Where are the electrons of I²⁴⁺?

I²⁴⁺ (copper-like iodine) has 29 electrons and a fixed nucleus, with H = Σᵢ(−½∇ᵢ² − 53/rᵢ) + W (continuum, nonrelativistic, atomic units), where W sums 1/rᵢⱼ over 406 pairs. Let n count the electrons within R of the nucleus. Bound ⟨n⟩ in an exact ground state, of energy E, for R = 0.039, 0.15, 0.23 and 0.59 bohr.

Bounds are rounded outwards (lower ones down, upper ones up). The gap and percentages come from the printed numbers.

The Hartree–Fock determinant [Ar] 3d¹⁰ 4s ²S gives E ≤ −6652. So for any number t, a lower bound L on H + tn gives, in the ground state, t⟨n⟩ ≥ L − E ≥ L + 6652. Smearing the 29 electrons to Gaussians of width s lowers their repulsion, and their difference from a screening charge (charges q shaped like exp(−r²/a²)) has a positive Coulomb energy. Dropping that square gives Onsager's inequality W ≥ Σᵢu(rᵢ) − D, with u(r) = maxₛ[Σq erf(r/√(a² + s²))/r − 1/(√(2π)s)] and D = ΣΣqq′/√(π(a² + a′²)). That leaves independent electrons, whose lowest levels we add up. At t = 0, (q, a) = (1.7, 0.028), (5.8, 0.081), (15.4, 0.22), (6, 0.41) gives D ≤ 1710.93 (the unrounded sum of self-energies near 41.2, 166, 430, 35.0 and cross terms near 130, 133, 28.0, 430, 94.0, 224). At a few radii, with one term for each Gaussian and the smeared electron's self-energy last, adding the terms as rounded:

r | best s | u(r) | screened charge 53 − ru
0.02 | 0.021 | 49 + 77 + 78 + 16 − 19 = 201 | 49.0
0.05 | 0.030 | 31.1 + 68.1 + 77.0 + 16.4 − 13.3 = 179.3 | 44.0
0.1 | 0.045 | 16.9 + 50.6 + 72.6 + 16.1 − 8.9 = 147.3 | 38.3
0.2 | 0.076 | 8.5 + 28.7 + 59.7 + 15.1 − 5.2 = 106.8 | 31.6
0.5 | 0.19 | 3.40 + 11.59 + 30.34 + 10.59 − 2.10 = 53.82 | 26.1
1 | 0.44 | 1.70 + 5.79 + 15.34 + 5.89 − 0.91 = 27.81 | 25.2
2 | 0.93 | 0.85 + 2.89 + 7.68 + 2.98 − 0.43 = 13.97 | 25.1

Lower bounds on the filled levels of −½∇² − 53/r + u are 1s² −1209.22, 2s² −209.48, 2p⁶ −199.89, 3s² −64.41, 3p⁶ −60.22, 3d¹⁰ −52.31, 4s −29.69, so E ≥ −5079.67 − 1710.93 ≥ −6791. That gap, 139 or 2.1% of the upper bound's size, gets divided by t, so t can't be small, while a large t distorts the atom.

The term tn is a barrier of radius R for t > 0, which bounds the count from below, and a well for t < 0, which bounds it from above. The screening is refitted each time. The table has the best t tried from a round series, and, if that gives information, a smaller and a larger one.

R | t | L | count
0.039 | 300 | −6222 | ≥ 1.4
0.039 | 700 | −5560 | ≥ 1.5
0.039 | 1500 | −4682 | ≥ 1.3
0.039 | −200 | −7206 | ≤ 2.8
0.039 | −500 | −7893 | ≤ 2.5
0.039 | −1000 | −9279 | ≤ 2.7
0.15 | 50 | −6294 | ≥ 7.1
0.15 | 100 | −5840 | ≥ 8.1
0.15 | 200 | −5101 | ≥ 7.7
0.15 | −50 | −7338 | ≤ 13.8
0.15 | −100 | −7951 | ≤ 13.0
0.15 | −200 | −9420 | ≤ 13.9
0.23 | 30 | −6355 | ≥ 9.9
0.23 | 70 | −5854 | ≥ 11.4
0.23 | 150 | −4981 | ≥ 11.1
0.23 | −30 | −7296 | ≤ 21.5
0.23 | −70 | −8071 | ≤ 20.3
0.23 | −150 | −9874 | ≤ 21.5
0.59 | 20 | −6235 | ≥ 20.8
0.59 | 50 | −5503 | ≥ 22.9
0.59 | 100 | −4863 | ≥ 17.8
0.59 | −700 | −27052 | ≤ 29.2 (no information)

For the barrier of height 100 and radius 0.15, (q, a) = (1.8, 0.029), (4.6, 0.083), (15.7, 0.24), (7, 0.43) gives D ≤ 1528.33 and, per electron, the lower bounds 1s² −1126.99, 2s² −153.52, 2p⁶ −134.45, 3s² −56.96, 3p⁶ −53.22, 3d¹⁰ −48.31, 4s −27.47, so H + tn ≥ −4311.53 − 1528.33 ≥ −5840. Hence ⟨n⟩ ≥ (−5840 + 6652)/100 ≥ 8.1. Keeping the screening of t = 0 would give only 7.9.

For the well of depth 100 and radius 0.15, (q, a) = (1.7, 0.028), (7.8, 0.086), (13.9, 0.19), (5.6, 0.37) gives D ≤ 2023.64 and, per electron, the lower bounds 1s² −1284.90, 2s² −272.95, 2p⁶ −269.79, 3s² −66.79, 3d¹⁰ −65.28, 3p⁶ −62.65, 4s −30.33, so H + tn ≥ −5927.05 − 2023.64 ≥ −7951. Hence ⟨n⟩ ≤ (−7951 + 6652)/(−100) ≤ 13.0. Keeping the screening of t = 0 would give only 13.3.

Taking the best rows, and that the count lies between 0 and 29:

R | subshells with ⟨r⟩ < R | determinant's count | certified count | enclosed charge 53 − ⟨n⟩
0.039 | 1s | 2.0 | 1.5 to 2.5 | 50.5 to 51.5
0.15 | 1s 2s 2p | 10.2 | 8.1 to 13.0 | 40.0 to 44.9
0.23 | 1s 2s 2p | 15.3 | 11.4 to 20.3 | 32.7 to 41.6
0.59 | 1s 2s 2p 3s 3p 3d | 28.0 | 22.9 to 29.0 | 24.0 to 30.1

The intervals span 50%, 48%, 58% and 22% of the determinant's counts. On average at most 6.1 electrons lie beyond 0.59 bohr.